Spin conditions in density-matrix bounds: dibromocarbene (CBr₂), (8e, 7o)

The model geometry, chosen for the singlet, is C2v, with these bond lengths in Å: each C–Br 1.88. Angle: Br1–C–Br2 110°. H is the Coulomb Hamiltonian of 8 electrons in the 7 natural orbitals of a CASSCF/cc-pVDZ solution, averaged equally over ³B₁ and ¹A₁, with 34 inner orbitals (13 a₁, 5 a₂, 4 b₁, 12 b₂) kept full. This finite model is defined by its integrals in double precision, and its lower bounds say nothing about the continuum.

Orbitals (C2v labels; main atomic weights):
1 (b₁): π(C–Br); Br 4p 85%, C 2p 15%
2 (a₁): σ(C–Br); Br 4p 46%, C 2s 46%
3 (b₂): σ(C–Br); Br 4p 62%, C 2p 37%
4 (a₁): on C; C 2p 52%, C 2s 32%
5 (b₁): π*(C–Br); C 2p 84%, Br 4p 15%
6 (a₁): σ*(C–Br); Br 4p 42%, C 2p 35%
7 (b₂): σ*(C–Br); C 2p 54%, Br 4p 37%

The determinant Φ with occupations |2221100⟩ and unpaired spins up lies at −5182.5106 hartree. E is H's lowest triplet eigenvalue, in millihartree (mEh) from there, and −E will be called the correlation energy. How much does each way of imposing the spin tighten the lower bound, and can the bounds order the triplet and the singlet of this H?

Energy bounds are rounded outwards (lower ones down, upper ones up). The gaps and percentages that follow come from the printed numbers.

⟨H⟩ is linear in the one- and two-electron density matrices (the moments), so its minimum under conditions that every state obeys is a lower bound, here certified in interval arithmetic. The minimizing moments are called the optimum. With annihilators a, occupations n = a†a and their total N, ⟨B†B⟩ ≥ 0 for any linear combination B of monomials aa (D), a†a† (Q) or a†a (G). For aaa (T1) or a†aa (T2), the three-electron terms cancel in ⟨B†B + BB†⟩ ≥ 0. T2′ is ⟨B†B + CC†⟩ ≥ 0, where C is of type a†aa and B adds single annihilators to it.

Full CI (150 ³B₁ functions) gives a state Ψ with the leading weights |2221100⟩ 0.952, |2111111⟩ 0.0086, |2201102⟩ 0.0061, |2021120⟩ 0.0043, |2121110⟩ 0.0033, |1221200⟩ 0.0031 and occupations 1.990, 1.970, 1.961, 0.997, 1.009, 0.038, 0.035. Ψ proves E ≤ −52.378 and is numerically exact, so a lower bound's gap to that is its own slack. The lowest singlet (¹A₁, led by |2222000⟩ 0.920, |2220200⟩ 0.021) is at most −83.226, the lowest quintet (⁵A₂, led by |2211110⟩ 0.879, |2121101⟩ 0.082) is at most 326.8 and the lowest septet (⁷A₁, led by |1211111⟩ 0.962, |1111121⟩ 0.031) is at most 745.3.

With only ⟨X(N − 8)⟩ = 0, for X = 1 or a†a, every spin is admitted, so the singlet caps the bound at −83.226. ⟨X(S_z − 1)⟩ = 0 admits every S ≥ 1. ⟨S²⟩ = 2 on spin-averaged moments admits mixtures, such as 2/3 singlet and 1/3 quintet (2/3×0 + 1/3×6 = 2). Those trial states give 2/3×(−83.226) + 1/3×326.8 ≈ 53.4, which is above E, so this mixture does no harm. One can also fix ⟨S²⟩ together with any S_z of the triplet. In the top component, S_z = 1, which is Ψ's and has 5 ↑ and 3 ↓ electrons, ⟨S₋S₊⟩ = 2 − 1×2 = 0, so ⟨XS₊⟩ = 0 as well.

Lower bounds on E, with gaps over the correlation energy:
imposed | moments | DQG | DQG+T1 | DQG+T1+T2′ | seconds | ⟨S²⟩ at DQG
no spin | 209 | −95.8 (83%) | −89.2 (70%) | −83.8 (60%) | 0.08/0.2/0.7 | 0.24
S², averaged | 209 | −71.33 (36%) | −58.43 (12%) | −53.651 (2.4%) | 0.08/0.2/0.7 | 2.00
S_z = 1 alone | 503 | −57.65 (10%) | −53.712 (2.5%) | −52.531 (0.29%) | 0.2/0.3/2.4 | 2.01
S², S_z = 0 | 503 | −70.49 (35%) | −57.35 (9.5%) | −53.369 (1.9%) | 0.2/0.3/2.5 | 2.00
S², S_z = 1, S₊ | 503 | −57.30 (9.4%) | −53.623 (2.4%) | −52.514 (0.26%) | 0.2/0.4/2.6 | 2.00

The top component closes 74% of the averaged DQG gap. In a true triplet, the projection theorem gives that component's n↑, n↓ = n/2 ± 1/2 ⟨s·S⟩ for an orbital with occupation n and spin s. At the DQG optima (uncertified):
orbital | n↑, n↓ in Ψ | top component | averaged n | averaged ⟨s·S⟩ | implied n↑, n↓
1 | 1.000, 0.991 | 0.999, 0.988 | 1.984 | 0.012 | 0.998, 0.986
2 | 0.988, 0.982 | 0.987, 0.981 | 1.958 | −0.003 | 0.978, 0.981
3 | 0.981, 0.980 | 0.979, 0.977 | 1.946 | 0.013 | 0.980, 0.967
4 | 0.991, 0.005 | 0.988, 0.010 | 1.029 | 0.975 | 1.002, 0.027
5 | 0.996, 0.013 | 0.995, 0.012 | 0.975 | 0.977 | 0.976, −0.001
6 | 0.024, 0.014 | 0.027, 0.015 | 0.059 | 0.022 | 0.041, 0.019
7 | 0.020, 0.015 | 0.025, 0.017 | 0.049 | 0.003 | 0.026, 0.023
No triplet has n₄↑ = 1.002.

With S_z = 1 alone, the DQG optimum breaks ⟨XS₊⟩ = 0 for X = a†₄↓a₄↑.
term of XS₊ | Ψ | that optimum
a†₁↑a†₄↓a₄↑a₁↓ | 0.000 | 0.000
a†₂↑a†₄↓a₄↑a₂↓ | 0.000 | 0.000
a†₃↑a†₄↓a₄↑a₃↓ | 0.000 | 0.000
n₄↓ − n₄↑n₄↓ | 0.001 | 0.005
a†₄↓a†₅↑a₅↓a₄↑ | −0.001 | 0.000
a†₄↓a†₆↑a₆↓a₄↑ | 0.001 | 0.000
a†₄↓a†₇↑a₇↓a₄↑ | 0.000 | 0.000
sum | 0.001 (0 before rounding) | 0.005

Even in the top component, the DQG optimum violates T1, for example on orbitals 2, 3 [σ(C–Br)], 4 [on C] and 6 [σ*(C–Br)]. Take B₁ = a₃↓a₃↑a₂↓, B₂ = a₆↑a₄↓a₂↓ and B₃ = a₆↓a₆↑a₂↓ (braces are anticommutators).
rounded mean of | Ψ | DQG
{B₁†, B₁} = n₂↓n₃↑n₃↓ + (1−n₂↓)(1−n₃↑)(1−n₃↓) = 1 − n₂↓ − n₃↑ − n₃↓ + n₂↓n₃↑ + n₂↓n₃↓ + n₃↑n₃↓ | 0.9601 | 0.9641
{B₂†, B₂} = n₂↓n₄↓n₆↑ + (1−n₂↓)(1−n₄↓)(1−n₆↑) | 0.0063 | 0.0033
{B₃†, B₃} = n₂↓n₆↑n₆↓ + (1−n₂↓)(1−n₆↑)(1−n₆↓) | 0.0053 | 0.0026
{B₁†, B₂} = [n₂↓ + (1−n₂↓)]a†₃↑a†₃↓a₆↑a₄↓ = a†₃↑a†₃↓a₆↑a₄↓ | 0.0351 | 0.0444
{B₁†, B₃} = [n₂↓ + (1−n₂↓)]a†₃↑a†₃↓a₆↓a₆↑ = a†₃↑a†₃↓a₆↓a₆↑ | −0.0422 | −0.0460
{B₂†, B₃} = −[n₂↓n₆↑ − (1−n₂↓)(1−n₆↑)]a†₄↓a₆↓ = (1 − n₂↓ − n₆↑)a†₄↓a₆↓ | 0.0014 | 0.0019
For B = B₁ − 7B₂ + 8B₃, the last column gives ⟨B†B + BB†⟩ = 0.9641 + 49×0.0033 + 64×0.0026 − 14×0.0444 − 16×0.0460 − 112×0.0019 = −0.2782, against 0.2846 in Ψ. Alone, this 3×3 block gives E ≥ −57.18, closing 2.4% of the gap.

There too, the DQG optimum violates T2, for example on orbitals 1 [π(C–Br)], 3 [σ(C–Br)], 5 [π*(C–Br)] and 7 [σ*(C–Br)]. Take B₁ = a†₇↓a₅↑a₁↓ and B₂ = a†₃↓a₅↓a₅↑.
rounded mean of | Ψ | DQG
{B₁†, B₁} = n₁↓n₅↑(1−n₇↓) + (1−n₁↓)(1−n₅↑)n₇↓ = n₇↓ + n₁↓n₅↑ − n₁↓n₇↓ − n₅↑n₇↓ | 0.9734 | 0.9729
{B₂†, B₂} = (1−n₃↓)n₅↑n₅↓ + n₃↓(1−n₅↑)(1−n₅↓) | 0.0015 | 0.0001
{B₁†, B₂} = [n₅↑ + (1−n₅↑)]a†₁↓a†₃↓a₇↓a₅↓ = a†₁↓a†₃↓a₇↓a₅↓ | −0.0305 | −0.0406
In the last column the cross term's size exceeds the Cauchy–Schwarz limit √(0.9729×0.0001) = 0.0099. For B = B₁ + 15B₂, ⟨B†B + BB†⟩ = 0.9729 + 225×0.0001 − 30×0.0406 = −0.2226, against 0.3959 in Ψ. Alone, this 2×2 block gives E ≥ −57.28, closing 0.4% of the gap.

With averaged moments, the DQG optimum violates T1, for example on orbitals 3 [σ(C–Br)] and 6, 7 [σ*(C–Br)]. Take B₁ = a₇↑a₆↓a₆↑ and B₂ = a₇↑a₃↓a₃↑.
rounded mean of | averaged Ψ | DQG
{B₁†, B₁} = n₆↑n₆↓n₇↑ + (1−n₆↑)(1−n₆↓)(1−n₇↑) = 1 − n₆↑ − n₆↓ − n₇↑ + n₆↑n₆↓ + n₆↑n₇↑ + n₆↓n₇↑ | 0.959 | 0.961
{B₂†, B₂} = n₃↑n₃↓n₇↑ + (1−n₃↑)(1−n₃↓)(1−n₇↑) | 0.004 | −0.001
{B₁†, B₂} = [n₇↑ + (1−n₇↑)]a†₆↑a†₆↓a₃↓a₃↑ = a†₆↑a†₆↓a₃↓a₃↑ | −0.042 | −0.066
The last column's −0.001 for B₂ is already impossible, and the cross term makes it worse. For B = B₁ + 9B₂, ⟨B†B + BB†⟩ = 0.961 − 81×0.001 − 18×0.066 = −0.308, against 0.527 in the averaged Ψ.

The singlet is bounded with averaged moments and ⟨S²⟩ = 0. With the top component's bounds and the two trial energies, that encloses its height above the triplet.
conditions | singlet ≥ | at least | at most
DQG | −92.19 | −92.19 − (−52.378) = −39.812 | −83.226 − (−57.30) = −25.926
DQG+T1 | −87.57 | −87.57 − (−52.378) = −35.192 | −83.226 − (−53.623) = −29.603
DQG+T1+T2′ | −83.651 | −83.651 − (−52.378) = −31.273 | −83.226 − (−52.514) = −30.712
DQG proves that the singlet is the lower of the two in these orbitals, and the last rung pins the splitting to a width of 0.561, or 1.8% of the trial energies' difference.